The mixture A₂B₂C in a one-dimensional trap, with Gaussian forces

Two bosons A of mass 1, two bosons B of mass 1 and one particle C of mass 1 move in ℝ, each with p²/2m + ½mx² (ħ = ω = 1). A pair at distance r has V = −0.5 exp(−r²) for AA, V = 0.5 exp(−r²) for AB, V = exp(−r²) for AC, V = 0 for BB and V = −1.5 exp(−r²) for BC. E is the ground-state energy.

Bounds, including those on the pairs' levels, are rounded outwards (lower ones down, upper ones up); a tiny safety margin can shift even round values. The gap and percentages come from the printed numbers.

The total mass is 2 + 2 + 1 = 5. Post's identity makes H − 1/2 a sum of pair terms ½wp² + ½kr² + V, with k = mm′/5 and w = (m + m′)²/(5mm′). Bazley's projection certifies their levels.
pair | number | k | w | √(wk) | first order | level ≥
AA | 1 | 1/5 | 4/5 | 0.4000 | 0.2000 − 0.2887 | −0.1132
AB | 4 | 1/5 | 4/5 | 0.4000 | 0.2000 + 0.2887 | 0.4562
AC | 2 | 1/5 | 4/5 | 0.4000 | 0.2000 + 0.5774 | 0.6375
BB | 1 | 1/5 | 4/5 | 0.4000 | 0.2000 + 0 | 0.1999
BC | 2 | 1/5 | 4/5 | 0.4000 | 0.2000 − 0.8660 | −0.8349
So E ≥ 0.5 − 0.1132 + 4 × 0.4562 + 2 × 0.6375 + 0.1999 − 2 × 0.8349 = 2.0167.

The internal kinetic energy of A₂ and B₂ can be reshared, since any normalized mix of pᵢ − P/N, pⱼ − P′/N′ and two species' relative momentum is conjugate to r, with P and P′ their total momenta. A share s from N bosons of total mass M gives like pairs w = 4s/M, and n unlike pairs √w = Σ√(s(N − 1)²/Mn) + √((M + M′)²/5MM′n). A gives 0.71 (was 2/5) to AA, 0.15 (was 2/5) to AB and 0.14 (was 1/5) to AC; B gives 0.1 (was 2/5) to AB, 0.22 (was 2/5) to BB and 0.68 (was 1/5) to BC (0.73 s to optimize).
pair | w, rounded down | √(wk) | first order | level ≥
AA | 0.71 × 2 ≥ 1.4200 | 0.5329 | 0.2665 − 0.2612 | −0.0147
AB | [√(0.15 × 1/8) + √(0.1 × 1/8) + √(1/5)]² ≥ 0.48434 | 0.3112 | 0.1556 + 0.3127 | 0.4263
AC | [√(0.14 × 1/4) + √(9/20)]² ≥ 0.73599 | 0.38366 | 0.1918 + 0.5854 | 0.6304
BB | 0.22 × 2 ≥ 0.44000 | 0.2966 | 0.1483 + 0 | 0.1483
BC | [√(0.68 × 1/4) + √(9/20)]² ≥ 1.1731 | 0.4844 | 0.2422 − 0.8109 | −0.7253
Now E ≥ 0.5 − 0.0147 + 4 × 0.4263 + 2 × 0.6304 + 0.1483 − 2 × 0.7253 = 2.1490.

From above take exp(−½Σar²), with a = 0.34 for AA, 0.1 for AB, 0.048 for AC, 0.26 for BB and 0.56 for BC. A pair has ⟨r²⟩ = (1/2)R and ⟨exp(−r²)⟩ = (1 + R)^(−1/2), where R is its resistance in a network of conductances a. Modes within A have stiffness 2 × 0.34 + 2 × 0.1 + 1 × 0.048 = 0.928 and within B have stiffness 2 × 0.1 + 2 × 0.26 + 1 × 0.56 = 1.28. Energies are rounded up.
pair | R | (1/4)a(1/m + 1/m′) | (1/4)kR | ⟨V⟩ | all such pairs
AA | 2/0.928 ≈ 2.155 | 0.1700 | 0.1078 | −0.2814 | −0.0036
AB | (1/2)/0.928 + (1/2)/1.28 + 1/0.4884 ≈ 2.977 | 0.0500 | 0.1489 | 0.2508 | 1.7988
AC | (1/2)/0.928 + 1/0.390737 ≈ 3.0981 | 0.0240 | 0.1550 | 0.4940 | 1.3460
BB | 2/1.28 ≈ 1.563 | 0.1300 | 0.0782 | 0 | 0.2082
BC | (1/2)/1.28 + 1/1.1974 ≈ 1.2258 | 0.2800 | 0.0613 | −1.0054 | −1.3282
With the centre of mass, E ≤ 2.5212.

So 2.1490 ≤ E ≤ 2.5212. The gap 0.3722 is 8.7% of the trial state's Σ|⟨V⟩| = 4.28, and resharing closed 26% of Post's. Gaussians of the unrounded widths overshoot the reshared levels by totals of 0.0058 for AA, 0.0563 for AB, 0.1560 for AC, 0.0003 for BB and 0.0409 for BC, leaving 0.1129 for the trial state's extra kinetic energy and rounding. Whether E is above the free 2.5 stays open.

Changing only AB gives:
V for AB | A's share to AB | Post | reshared | upper
−0.5 exp(−r²) | 0.47 | −0.261 | −0.194 | 0.258
0.25 exp(−r²) | 0.19 | 1.538 | 1.654 | 2.004
exp(−r²) | 0.27 | 2.741 | 2.841 | 3.469